Vibrational levels v = 0 to 7 of ¹¹B¹²C⁻

The ³Π state of ¹¹B¹²C⁻, not rotating and with electron spin ignored, is modelled in cm⁻¹ on the whole line by

H = −10.6 d²/dx² + V, V = 43590y² + 600y³ − 600y⁵ + 900y⁶, y = 1 − e⁻ˣ < 1.

Here x = 1.9(r − 1.424) for a bond length r in Å, and the reduced mass 5.7417 u gives the kinetic coefficient K = 10.6. V was fitted to B3LYP/def2-TZVPPD energies from 1.20 to 1.82 Å (rms error 2 cm⁻¹ about its unrounded minimum) and made to keep a single well outside that range; the rounded numbers define H.

Enclose the eigenvalues E₀ < … < E₇. Could a single Morse curve have these 8 levels? All claims are about this model, not about experiment.

Bounds, including derived ones and any figure marked "at least", are rounded outwards (lower ones down, upper ones up). Unless stated otherwise, widths and differences come from the printed numbers.

A lower bound on E₇ from a trial function needs one on E₈ first. The Morse curve M = 43700(y + 0.001)² − 31 lies under V, since V − M ≈ 30.96 − 87.4y − 110y² + 600y³ − 600y⁵ + 900y⁶ is never negative for y ≤ 1 (Sturm's theorem). Its levels, 1362.567(v + ½) − 10.6(v + ½)² − 31, are lower bounds by the min–max principle: E₀ ≥ 647.6, E₁ ≥ 1988.9, E₂ ≥ 3309.1, E₃ ≥ 4608.1, E₄ ≥ 5885.8, E₅ ≥ 7142.4, E₆ ≥ 8377.8, E₇ ≥ 9591.9 and E₈ ≥ 10784.9.

As trial functions take φ_v = exp(−(63.73 − v)x − 64.18e⁻ˣ) L_v^(127.46 − 2v)(128.36e⁻ˣ), with L a Laguerre polynomial. They are the eigenfunctions of a Morse curve close to 43662(y + 0.000779)², and their mean energies ε and variances σ² are rational. Kato's inequalities, ε − σ²/(β − ε) ≤ E_v ≤ ε + σ²/(ε − α) for E_(v−1) ≤ α < ε < β ≤ E_(v+1), pass each level's best bound so far to its neighbour. Going down, the first step is 9612.8340 − 81.75/(10784.9 − 9612.8340) for E₇. Going up from E₀ ≤ 677.157, the first step is 2015.8859 + 55.81/1338.7289 for E₁.

v | ε | σ² | lower | upper
0 | 677.1565 | 24.64 | 677.138 | 677.157
1 | 2015.8859 | 55.81 | 2015.843 | 2015.928
2 | 3333.8677 | 59.57 | 3333.821 | 3333.913
3 | 4631.1105 | 51.09 | 4631.070 | 4631.150
4 | 5907.6219 | 41.63 | 5907.588 | 5907.655
5 | 7163.4089 | 39.56 | 7163.376 | 7163.441
6 | 8398.4778 | 51.26 | 8398.435 | 8398.520
7 | 9612.8340 | 81.75 | 9612.764 | 9612.902

Lehmann's method uses all functions at once: if (H − λ)(H − 10784.9) is negative on a j-dimensional space, at least j levels lie between λ and 10784.9, and as at most 8 lie below that, E_(8−j) > λ. Take exp(−(56.73 + k)x − 64.18e⁻ˣ) for k = 0, …, N − 1, which span φ₀ to φ₇ at N = 8. With Ritz values from above, the widths for some of the levels, in parts per million of the fundamental (1339 cm⁻¹), are as follows. The first row is the table above, and the others are taken before rounding. Only the first row's time includes optimizing the exponents.

functions | E₀ | E₁ | E₃ | E₅ | E₆ | E₇ | time
one each | 14 | 63 | 60 | 49 | 63 | 100 | 800 ms
N = 8 | <0.001 | <0.001 | 0.082 | 5.6 | 11 | 38 | 9 ms
N = 12 | <0.001 | <0.001 | <0.001 | 0.0018 | 0.026 | 0.12 | 10 ms
N = 16 | <0.001 | <0.001 | <0.001 | <0.001 | <0.001 | <0.001 | 20 ms

For v = 2, 3 and 4, ε is provably below E_v (by up to 0.0040), so the mean alone would have been a false upper bound. The best of these enclosures for ¹¹B¹²C⁻, rounded outwards, are:

v | E_v | E_v − 2E_(v−1) + E_(v−2)
0 | [677.1386, 677.1387] | –
1 | [2015.8809, 2015.8810] | –
2 | [3333.8696, 3333.8697] | [−20.7538, −20.7534]
3 | [4631.1145, 4631.1146] | [−20.7440, −20.7436]
4 | [5907.6244, 5907.6245] | [−20.7352, −20.7348]
5 | [7163.4069, 7163.4070] | [−20.7276, −20.7272]
6 | [8398.4689, 8398.4690] | [−20.7207, −20.7203]
7 | [9612.8161, 9612.8162] | [−20.7150, −20.7146]

A Morse spectrum has equal second differences, so these levels are not one. Extrapolating it from the lowest three gives 21E₂ − 35E₁ + 15E₀ for v = 7. That lies in [9612.5056, 9612.5127], and is too low by at least 0.30 cm⁻¹.

Gaps and ratios use the printed bounds unless stated. Intermediate decimals and uncertified values are each rounded from full precision.